Four pairs in 8 uncorrelated levels, with constant pairing

A grain has 8 twofold levels at ε₁, …, ε₈ = 0, 2, 3, 3.9, 4.1, 4.4, 6.7, 7. With b_i† creating a pair in level i and n_i = b_i†b_i = 0 or 1, H = Σ 2ε_i n_i − Σ G_ij b_i†b_j, where G_ij = 0.8 for all i and j. Bound the lowest energy E of 8 electrons that are all paired (70 states).

Bounds are rounded outwards (lower ones down, upper ones up). Gaps come from the printed numbers.

The best single filling of four levels gives E ≤ 17.8 − 3.2 = 14.6. Second-order perturbation theory lowers that by 0.8²/0.4 + 0.8²/1 + 0.8²/2.2 + 0.8²/2.8 + … (16 terms) ≈ 3.806, to 10.794, which the bounds below show to be over E. ⟨H⟩ is linear in the positive matrix P_ij = ⟨b_i†b_j⟩ of trace 4, and a single pair's energies are ≥ −1.89, 2.49, 5.11, 6.94, …, so E ≥ 4·(−1.89) = −7.56. Yang's cap of 4·5/8 = 5/2 on P's eigenvalues gives E ≥ (5/2)·(−1.89) + (3/2)·2.49 ≥ −0.99.

Projected BCS gives E ≤ 9.565 and diagonalization gives E ≤ 9.546, a gain of 5.054 on the single filling, and gaps are shares of that. Minimizing ⟨H⟩ under more and more conditions that every state obeys (⪰ 0 marks a Gram matrix) gives lower bounds:
(1) P ⪰ 0, ⟨n_i⟩ ≤ 1 and Σ⟨n_i⟩ = 4 (36 moments, 20 ms): E ≥ −2.362, gap 236%. This optimum has |P(1,2)| = 1.00, above √((1 − ⟨n₁⟩)(1 − ⟨n₂⟩)) = √((1 − 1.00)(1 − 1.00)), which (2) forbids.
(2) Holes, ⟨b_i b_j†⟩ ⪰ 0 (36 moments, 30 ms): E ≥ 5.097, gap 88%.
(3) Positive density matrices for all 28 sets of two levels (64 moments, 90 ms): E ≥ 5.097, no gain to these digits.
(4) ⟨n_i n_j⟩ ⪰ 0 and Σ_j ⟨n_i n_j⟩ = 4⟨n_i⟩ (64 moments, 90 ms): E ≥ 9.438, gap 2.1%.
(5) The 16 matrices ⟨m b_i†b_j + (1 − m) b_j b_i†⟩ ⪰ 0, with m = n_k or 1 − n_k and i, j ≠ k (64 moments, 0.1 s): E ≥ 9.438, no gain to these digits.
(6) Both halves of (5) separately, with Σ_(k≠i,j) ⟨n_k b_i†b_j⟩ = 3 P_ij for i ≠ j (232 moments, 0.2 s): E ≥ 9.446, gap 2.0%.
At (5), dropping (2) gives 9.396, (3) gives 6.336 and (4) gives 8.297.

Some of the moments at some of these optima (uncertified), beside the trial states':
optimum | (1) | (2) | (4) | projected BCS | diagonalization
⟨n₁⟩ | 1.00 | 0.75 | 0.92 | 0.92 | 0.92
⟨n₂⟩ | 1.00 | 0.50 | 0.82 | 0.82 | 0.82
⟨n₃⟩ | 0.73 | 0.50 | 0.71 | 0.69 | 0.70
⟨n₄⟩ | 0.39 | 0.50 | 0.50 | 0.50 | 0.50
⟨n₅⟩ | 0.35 | 0.50 | 0.45 | 0.45 | 0.45
⟨n₆⟩ | 0.30 | 0.50 | 0.37 | 0.38 | 0.38
⟨n₇⟩ | 0.12 | 0.40 | 0.12 | 0.12 | 0.12
⟨n₈⟩ | 0.11 | 0.34 | 0.11 | 0.11 | 0.11
P(4,1) | 0.63 | 0.35 | 0.15 | 0.16 | 0.16
P(4,3) | 0.54 | 0.50 | 0.27 | 0.28 | 0.28
P(4,5) | 0.37 | 0.50 | 0.35 | 0.31 | 0.31
P(4,6) | 0.34 | 0.50 | 0.31 | 0.30 | 0.30
P(4,8) | 0.21 | 0.41 | 0.17 | 0.19 | 0.18
P's top eigenvalue | 4.00 | 3.54 | 1.97 | 1.97 | 1.96

In all, E is 9.446 to 9.546, with the lower bound from step (6), whose own certificate isn't printed. Other sectors are bounded by separate runs of step (6) and of the trial states. A single electron added to level 5 blocks it and brings ε = 4.1, for an energy of 15.913 to 15.989, while 4 pairs have 9.446 to 9.546 and 5 have 17.479 to 17.572. The first minus the mean of the other two, an odd–even difference, is 2.354 to 2.527, so an unpaired electron in this level costs energy.